Lattice gas on the square bilayer, with a hard core, V₂, V₂′ and V₃

The infinite square bilayer consists of the integer points (x, y, z) with z = 0 or 1, with metric R² = x² + y² + z². Each site has an occupation n = 0 or 1, and H = Σ V nᵢnⱼ, counting each pair once, with couplings labelled by symmetry class. No two particles may form a pair of class 1 or 1′.

class | R² | example | pairs per site
1 | 1 | (0,0,0) to (1,0,0), Δz = 0 | 2
1′ | 1 | (0,0,0) to (0,0,1), Δz = ±1 | 1/2
2 | 2 | (0,0,0) to (1,0,1), Δz = ±1 | 2
2′ | 2 | (0,0,0) to (1,1,0), Δz = 0 | 2
3 | 3 | (0,0,0) to (1,1,1) | 2

Bound the least energy per site E₀ at each density θ from 0 to close packing, for (V₂, V₂′, V₃) = (10, 6, 5), (20, 5, 13), (5, 3, 3) and (4, −4, −1).

With spatial averages θ = ⟨n⟩ and P = ⟨nᵢnⱼ⟩, the energy per site is E = 2V₂P₂ + 2V₂′P₂′ + 2V₃P₃. An inequality that holds in every state of a small cluster can be averaged over all the cluster's symmetry images. That makes it a linear constraint on these moments in any configuration, periodic or not. Below, a, b, c, … are the values on a cluster's sites, in order, and brackets give the classes of their pairs. Coexisting domains of two structures attain the chord between their points (θ, E). Kanamori's method proves a chord to be E₀ by writing E minus the chord as a sum of nonnegative terms.

For (10, 6, 5), E = 20P₂ + 12P₂′ + 10P₃. A search of periodic cells suggests these structures, with moments (θ, P₂, P₂′, P₃):
I: the empty lattice; (0, 0, 0, 0); E = 0
II: particles only at (0,0,0), with periods (2,0,0), (0,2,0) (8-site cell); (1/8, 0, 0, 0); E = 0
III: particles only at (0,0,0), (1,1,1), with periods (2,0,0), (0,2,0) (8-site cell); (1/4, 0, 0, 1/4); E = 5/2
IV: particles only at (0,0,0), (1,0,1), (0,1,1), with periods (2,0,0), (0,2,0) (8-site cell); (3/8, 1/4, 1/4, 0); E = 8
V: particles only where x + y + z ≡ 0 mod 2 (4-site cell); (1/2, 1/2, 1/2, 0); E = 16

Chord I–II is exact, as E = 20P₂ + 12P₂′ + 10P₃ ≥ 0.
On the cube a (0,0,0), b (1,0,0), c (0,1,0), d (1,1,0), e (0,0,1), f (1,0,1), g (0,1,1), k (1,1,1) [ab, ac, ae, bd, bf, cd, cg, dk, ef, eg, fk, gk excluded; af, ag, be, bk, ce, ck, df, dg in class 2; ad, bc, ek, fg in 2′; ak, bg, cf, de in 3], the integer N = a+b+c+d+e+f+g+k has ⟨N⟩ = 8θ and ⟨N²⟩ = 8θ + 16P₂ + 8P₂′ + 8P₃, so (N−1)(N−2) ≥ 0 gives L₁ = 1 − 8θ + 8P₂ + 4P₂′ + 4P₃ ≥ 0.
Chord II–III is exact, as E − (20θ − 5/2) = (5/2)L₁ + 2P₂′ ≥ 0.
On the square a (0,0,0), b (1,0,0), c (0,1,0), d (1,1,0) [ab, ac, bd, cd excluded; ad, bc in 2′], N = a+b+c+d has ⟨N⟩ = 4θ and ⟨N²⟩ = 4θ + 4P₂′, so (N−1)(N−2) ≥ 0 gives L₂ = 1 − 4θ + 2P₂′ ≥ 0.
On the sites of L₁, N = a+b+c+d+e+f+g+k has ⟨N⟩ = 8θ and ⟨N²⟩ = 8θ + 16P₂ + 8P₂′ + 8P₃, so (N−2)(N−3) ≥ 0 gives L₃ = 3 − 16θ + 8P₂ + 4P₂′ + 4P₃ ≥ 0.
Chord III–IV is exact, as E − (44θ − 17/2) = L₂ + (5/2)L₃ ≥ 0.
On the square a (0,0,0), b (1,0,0), c (0,0,1), d (1,0,1) [ab, ac, bd, cd excluded; ad, bc in 2], N = a+b+c+d has ⟨N⟩ = 4θ and ⟨N²⟩ = 4θ + 4P₂, so (N−1)(N−2) ≥ 0 gives L₄ = 1 − 4θ + 2P₂ ≥ 0.
Chord IV–V is exact, as E − (64θ − 16) = 6L₂ + 10L₄ + 10P₃ ≥ 0.
On (0,0,0), (1,1,0) [in class 2′], L₅ = ⟨a(1−b)⟩ = θ − P₂′ ≥ 0.
Also 1/2 − θ = (1/2)L₂ + L₅, so V is close-packed.

So at chemical potential μ the ground state has θ = 1/8 for 0 < μ < 20, θ = 1/4 for 20 < μ < 44 and θ = 3/8 for 44 < μ < 64. A linear program at fixed θ also bounds E₀, starting from the range that the one-site moment leaves each term alone (Fréchet's inequalities). The table gives its bound at the θ of II, III, IV and V as larger clusters are admitted, and the worst gap there, relative to |E| = 16 of V.

θ | 1/8 | 1/4 | 3/8 | 1/2 | gap
each term alone (Fréchet) | 0 | 0 | 0 | 0 | 100%
plus L on ≤ 4 sites | 0 | 0 | 8 | 16 | 16%
plus L on ≤ 8 sites | 0 | 5/2 | 8 | 16 | 0

For (20, 5, 13), E = 40P₂ + 10P₂′ + 26P₃. The candidates are:
I: θ = 0, E = 0
II: θ = 1/8, E = 0
VI: particles only at (0,0,1), with periods (1,1,0), (1,−1,0) (4-site cell); (1/4, 0, 1/4, 0); E = 5/2
IV: θ = 3/8, E = 25/2
V: θ = 1/2, E = 25

Chord I–II is exact, as E = 40P₂ + 10P₂′ + 26P₃ ≥ 0.
Chord II–VI is exact, as E − (20θ − 5/2) = (5/2)L₁ + 20P₂ + 16P₃ ≥ 0.
Chord VI–IV is exact, as E − (80θ − 35/2) = (5/2)L₃ + 10L₄ + 16P₃ ≥ 0.
Chord IV–V is exact, as E − (100θ − 25) = 5L₂ + 20L₄ + 26P₃ ≥ 0.
So θ = 1/8 for 0 < μ < 20, θ = 1/4 for 20 < μ < 80 and θ = 3/8 for 80 < μ < 100. At θ = 1/2 the linear program's bound, with Fréchet's inequalities always kept, drops from 25 to 45/2 without L₂ and 20 without L₄. No other single L matters there.

For (5, 3, 3), E = 10P₂ + 6P₂′ + 6P₃. The candidates are:
I: θ = 0, E = 0
II: θ = 1/8, E = 0
VII: particles only at (0,0,0), (0,1,1), with periods (2,0,0), (0,2,0) (8-site cell); (1/4, 1/8, 0, 0); E = 5/4
IV: θ = 3/8, E = 4
V: θ = 1/2, E = 8

Chord I–II is exact, as E = 10P₂ + 6P₂′ + 6P₃ ≥ 0.
Chord II–VII is exact, as E − (10θ − 5/4) = (5/4)L₁ + P₂′ + P₃ ≥ 0.
Chord VII–IV is exact, as E − (22θ − 17/4) = (1/2)L₂ + (5/4)L₃ + P₃ ≥ 0.
Chord IV–V is exact, as E − (32θ − 8) = 3L₂ + 5L₄ + 6P₃ ≥ 0.
So θ = 1/8 for 0 < μ < 10, θ = 1/4 for 10 < μ < 22 and θ = 3/8 for 22 < μ < 32. At θ = 1/2 the linear program's bound drops from 8 to 13/2 without L₂ and 27/4 without L₄. No other single L matters there.

For (4, −4, −1), E = 8P₂ − 8P₂′ − 2P₃. The candidates are:
I: θ = 0, E = 0
VI: θ = 1/4, E = −2
V: θ = 1/2, E = 0

On (0,0,0), (1,1,0), (0,0,1) [ac excluded; ab in 2′; bc in 3], (a−b+c)(a−b+c−1) ≥ 0 gives L₆ = θ − P₂′ − P₃ ≥ 0.
Chord I–VI is exact, as E + 8θ = 8L₆ + 8P₂ + 6P₃ ≥ 0.
Chord VI–V is exact, as E − (8θ − 4) = 4L₄ + 8L₆ + 6P₃ ≥ 0.
So θ = 1/4 for −8 < μ < 8. At θ = 1/4 the linear program's bound drops from −2 to −5/2 without L₆. No other single L matters there.

The searches whose results were kept took 0.03 s, with candidate clusters and inequalities already listed.